Four spin-½ fermions on a ring with a barrier

Four spin-½ fermions (ħ = m = 1) move in the continuum on a ring of circumference 4, with −2 ≤ x ≤ 2, in the potential v(x) = χ[−0.25, 0.25], where χ is 1 on its interval and 0 elsewhere. They have the softened dipolar repulsion w(r) = 0.5/(r² + 1)^(3/2) along the chord r = (4/π)|sin(πΔx/4)|. E is the lowest singlet without flux. What does a flux Φ of half a quantum do?

Bounds, including those on w and one-particle levels, are rounded outwards (lower ones down, upper ones up). Tabulated gaps come from the printed numbers.

The lowest one-particle levels are:
Φ | orbital | free wavenumber | energy to first order in v | certified at least
0 | 1 | 0 | 0 + 0.125 | 0.098
0 | 2, 3 | ±(1/2)π | 1.234 + 0.125 ± 0.113 | 1.245, 1.471
0 | 4, 5 | ±π | 4.935 + 0.125 ± 0.080 | 4.978, 5.149
½ | 1, 2 | ±(1/4)π | 0.308 + 0.125 ± 0.122 | 0.311, 0.525
½ | 3, 4 | ±(3/4)π | 2.776 + 0.125 ± 0.098 | 2.801, 3.007
Dropping w gives E ≥ 2 × 0.098 + 2 × 1.245 = 2.686, and w ≥ w(4/π) ≥ 0.117 for each of six pairs raises that to 3.388.

A preliminary trial state gives E ≤ 4.05. Bazley's inequality w ≥ P[P(w + c)⁻¹P]⁻¹P − c holds for any projection P and shift c > 0. If P keeps the orbital products with energy under the cutoff 4.05 + 6c, all others stay at or above 4.05, and a finite matrix gives the bound. Projected singly, the pairs in the orbitals (1,1,2,2), even or odd under exchange, would trade means for harmonic means:
pair | number | ⟨w⟩ | 1/⟨1/(w + 0.3)⟩ − 0.3
(1,1) even | 1 | 0.258 | 0.230
(1,2) odd | 3 | 0.254 − 0.090 ≈ 0.164 | 0.157
(1,2) even | 1 | 0.254 + 0.090 ≈ 0.344 | 0.321
(2,2) even | 1 | 0.266 | 0.232
First order is about 2.686 + 0.258 + 3 × 0.164 + 0.344 + 0.266 ≈ 4.046. The cutoff 5.85 keeps six singlets and gives 3.990. The best trial state's main configurations in the first eight orbitals have these uncertified weights.
orbitals | energy | in that matrix's lowest state | in the best trial state
(1,1,2,2) | 2 × 0.098 + 2 × 1.245 = 2.686 | 0.9985 | 0.9971
(1,1,3,3) | 2 × 0.098 + 2 × 1.471 = 3.138 | 0.0002 | 0.0009
(2,2,3,3) | 2 × 1.245 + 2 × 1.471 = 5.432 | 0.0007 | 0.0007
(1,2,2,3) | 0.098 + 2 × 1.245 + 1.471 = 4.059 | 0.0005 | 0.0006
(1,2,3,4) | 0.098 + 1.245 + 1.471 + 4.978 = 7.792 | left out | 0.0004
all others | – | 0.0001 | 0.0003

Rayleigh–Ritz gives upper bounds, and gaps are relative to w's effect, 1.36.
c | cutoff | states | lower | upper | gap | time
0.3 | 5.85 | 6 | 3.990 | 4.046 | 4.1% | 30 ms
0.7 | 8.25 | 18 | 4.0337 | 4.0426 | 0.65% | 30 ms
1.5 | 13.05 | 45 | 4.0403 | 4.0418 | 0.11% | 40 ms
3 | 22.05 | 114 | 4.04142 | 4.04165 | 0.017% | 50 ms
5 | 34.05 | 309 | 4.041589 | 4.041614 | 0.0018% | 0.11 s
10 | 64.05 | 1086 | 4.041596 | 4.041613 | 0.0013% | 0.72 s
At the fixed cutoff 34.05, c = 0.25 gives 4.041511, c = 2.5 gives 4.041581, c = 5 gives 4.041589 and c = 5.5 gives only the omitted states' 34.05 − 6 × 5.5 = 1.05. Altogether 4.041596 ≤ E ≤ 4.041613. Even without w, the enclosures of the orbital energies would leave a gap of 1.5×10⁻⁵.

The same method encloses the other states.
state | bound without w | main orbitals and weight | lower | upper | minus E
lowest triplet at Φ = 0 | 2.912 | (1,1,2,3), over 99% | 4.229753 | 4.229782 | [0.188140, 0.188186]
lowest quintet at Φ = 0 | 7.792 | (1,2,3,4), over 99% | 8.989620 | 8.989651 | [4.948007, 4.948055]
lowest singlet at Φ = ½ | 1.672 | (1,1,2,2), over 99% | 3.015094 | 3.015122 | [−1.026519, −1.026474]
lowest triplet at Φ = ½ | 3.948 | (1,1,2,3), over 99% | 5.270787 | 5.270807 | [1.229174, 1.229211]
lowest quintet at Φ = ½ | 6.644 | (1,2,3,4), over 99% | 7.842652 | 7.842684 | [3.801039, 3.801088]
The flux lowers the ground state by between 1.026474 and 1.026519. The ground state is a singlet at both fluxes.

Other repulsions give:
w | ground state at Φ = 0 | at Φ = ½ | shift
0.05/(r² + 1)^(3/2) | singlet [2.82382, 2.82385] | singlet [1.80846, 1.80850] | [−1.01539, −1.01532]
0.125/(r² + 1)^(3/2) | singlet [3.02757, 3.02759] | singlet [2.01016, 2.01020] | [−1.01743, −1.01737]
0.25/(r² + 1)^(3/2) | singlet [3.36642, 3.36645] | singlet [2.34578, 2.34582] | [−1.02067, −1.02060]
0.75/(r² + 1)^(3/2) | singlet [4.71364, 4.71367] | singlet [3.68195, 3.68199] | [−1.03172, −1.03165]